Cutting a C₂₁H₁₅ radical with four hexagons into fragments: lower bounds in the extended Hubbard model

The molecule is C₂₁H₁₅, with the SMILES C=C(c1ccccc1)c1cc2c3c(cccc3c1)C=C[CH]2. Its 21 carbons, numbered in that order, have one π orbital each, and the 24 bonds are 1–2–…–8, 9–10–…–18, 19–20–21, 2–9, 3–8, 9–18, 11–21, 12–17 and 13–19. The Hamiltonian is H = −t Σ hᵢⱼ + U Σ nᵢ↑nᵢ↓ + V Σ (nᵢ − 1)(nⱼ − 1), where hᵢⱼ = Σσ (c†ᵢσ cⱼσ + h.c.) hops along a bond. Here t = 1, U = 4 and V = 1 on the bonds, so energies are in units of t.

We bound E₀, the lowest energy of this finite lattice model with 21 π electrons, using interacting pieces of at most six atoms.

Bounds are rounded outwards (lower ones down, upper ones up). Gaps and percentages come from the printed numbers.

From above, the best determinant found gives −13.640 and a matrix-product state of bond dimension 300 gives E₀ ≤ −15.818, with a hopping energy of −25.0. For a lower bound, put xᵢ = nᵢ − 1 and qᵢ = xᵢ²/2. Since Σxᵢ = 0, the on-site terms equal 4Σqᵢ. If H is cut into pieces, E₀ is at least the sum of their lowest eigenvalues, each taken over all electron numbers N and spins S (Anderson's bound).

Start with the hexagons with linking pieces. A linking piece is a bond that those rings miss, with its neighbours if that makes at most six. Each term is shared equally among those of the six pieces that contain it. Like pieces share a row.

piece | how many | N, S | energy ≥
−(1/2)(h₁₂ + h₂₃ + h₂₉ + h₃₄ + h₃₈) + 2(q₁ + q₂ + q₄ + q₈) + (4/3)(q₃ + q₉) + (1/2)(x₁x₂ + x₂x₃ + x₂x₉ + x₃x₄ + x₃x₈) | 2 | 6, 0 | −1.784
−(1/2)(h₃₄ + h₃₈) − (h₄₅ + h₅₆ + h₆₇ + h₇₈) + (4/3)q₃ + 2(q₄ + q₈) + 4(q₅ + q₆ + q₇) + (1/2)(x₃x₄ + x₃x₈) + x₄x₅ + x₅x₆ + x₆x₇ + x₇x₈ | 3 | 6, 0 | −4.081
−(1/2)(h₉,₁₀ + h₉,₁₈ + h₁₁,₁₂ + h₁₂,₁₇) − (h₁₀,₁₁ + h₁₇,₁₈) + (4/3)(q₉ + q₁₂) + 2(q₁₀ + q₁₁ + q₁₇ + q₁₈) + (1/2)(x₉x₁₀ + x₉x₁₈ + x₁₁x₁₂ + x₁₂x₁₇) + x₁₀x₁₁ + x₁₇x₁₈ | 1 | 6, 0 | −4.016

So E₀ ≥ −2×1.784 − 3×4.081 − 4.016 = −19.827. The pieces' ground states disagree: ⟨h₂₃⟩ is 0.66 in {1, 2, 3, 4, 8, 9} but 1.27 in {1, 2, 3, 9, 10, 18} (the symmetry-averaged trial state has 0.63), and ⟨q₁₀⟩ is 0.083 in {1, 2, 3, 9, 10, 18} but 0.206 in {9, 10, 11, 12, 17, 18} (the trial state has 0.131). Moving a little of a term to the piece where it contributes the higher energy raises the sum.

The next table tunes the shares, then adds a free-electron piece that spans the whole graph (its minimum is −Σ|one-electron levels|), and then lets overlapping pieces trade terms Sᵢ·Sⱼ, xᵢxⱼ and longer hops that cancel in the sum. A piece that lies inside a larger one is dropped.

pieces | how many | atoms in each | equal | tuned | free piece | trades | gap/hopping energy | seconds
bonds | 24 | 2 | −39.97 | −39.84 | −26.26 | −26.26 | 42% | 1.1
stars (an atom and its neighbours) | 20 | 3–4 | −22.40 | −19.08 | −19.08 | −18.80 | 12% | 2.1
connected triples | 34 | 3 | −25.05 | −22.29 | −20.99 | −20.90 | 20% | 2.2
hexagons with linking pieces | 6 | 6 | −19.83 | −18.85 | −18.42 | −18.29 | 9.9% | 13
connected sets of four | 55 | 4 | −25.04 | −18.60 | −18.60 | −17.92 | 8.4% | 13
bonds with all their neighbours | 23 | 4–6 | −22.01 | −18.12 | −18.12 | −17.29 | 5.9% | 27

For the bonds with all their neighbours, the three steps remove 63%, 0% and 13% of the equal shares' gap. The connected sets of four end above the hexagons with linking pieces, although the latter have up to six atoms.

Here is a whole certificate on the hexagons with linking pieces, with the shares from the column “free piece” rounded. Copies are images under the symmetries of H. A piece's slack is its mean in the symmetry-averaged trial state less its bound.

piece | copies | N, S | energy ≥ | slack
−0.5(h₁₂ + h₃₄ + h₃₈) − 0.7h₂₃ − 0.3h₂₉ + 2(q₁ + q₂) + 4.1q₃ + 0.2(q₄ + q₈) − 0.1q₉ + 0.6x₁x₂ + 0.9x₂x₃ + 0.2x₂x₉ + 0.7(x₃x₄ + x₃x₈) | 1 | 6, 0 | −1.792 | 0.187
−0.5h₁₂ − 0.3h₂₃ − 0.7h₂₉ − 0.4(h₉,₁₀ + h₉,₁₈) + 2(q₁ + q₂) − 0.1q₃ + 3.9q₉ + 0.3(q₁₀ + q₁₈) + 0.4x₁x₂ + 0.1x₂x₃ + 0.8(x₂x₉ + x₉x₁₀ + x₉x₁₈) | 1 | 6, 0 | −1.552 | 0.180
−0.5(h₃₄ + h₃₈) − (h₄₅ + h₅₆ + h₆₇ + h₇₈) + 3.8(q₄ + q₈) + 4(q₅ + q₆ + q₇) + 0.3(x₃x₄ + x₃x₈) + x₄x₅ + x₅x₆ + x₆x₇ + x₇x₈ | 1 | 6, 0 | −3.672 | 0.102
−0.6(h₉,₁₀ + h₉,₁₈ + h₁₀,₁₁ + h₁₇,₁₈) − 0.3(h₁₁,₁₂ + h₁₂,₁₇) + 0.2q₉ + 3.7(q₁₀ + q₁₈) + 2.3(q₁₁ + q₁₇) + 1.8q₁₂ + 0.2(x₉x₁₀ + x₉x₁₈) + x₁₀x₁₁ + x₁₇x₁₈ + 0.6(x₁₁x₁₂ + x₁₂x₁₇) | 1 | 6, 0 | −2.049 | 0.657
−0.2(h₁₁,₁₂ + h₁₂,₁₃) − 0.6h₁₁,₂₁ − 0.7h₁₃,₁₉ − (h₁₉,₂₀ + h₂₀,₂₁) + 1.7q₁₁ + 1.1q₁₂ + 2q₁₃ + 4(q₁₉ + q₂₀ + q₂₁) + 0.4x₁₁x₁₂ + x₁₁x₂₁ + x₁₃x₁₉ + x₁₉x₂₀ + x₂₀x₂₁ + 0.5x₁₂x₁₃ | 2 | 6, 0 | −2.586 | 0.474
−0.4(h₁₀,₁₁ + h₁₁,₂₁ + h₁₆,₁₇ + h₁₇,₁₈) − 0.5(h₁₁,₁₂ + h₁₂,₁₇) − 0.6h₁₂,₁₃ − 0.3(h₁₃,₁₄ + h₁₃,₁₉) | 1 | free | −4.221 | 0.564

So E₀ ≥ −1.792 − 1.552 − 3.672 − 2.049 − 2×2.586 − 4.221 = −18.458. The slacks of all copies add up to 2.638, which is this certificate's gap up to rounding, and 36% of that lies in the piece on {11, 12, 13, 19, 20, 21} and its image. The best entry in the table of all the cuts gives −17.29 ≤ E₀ ≤ −15.818.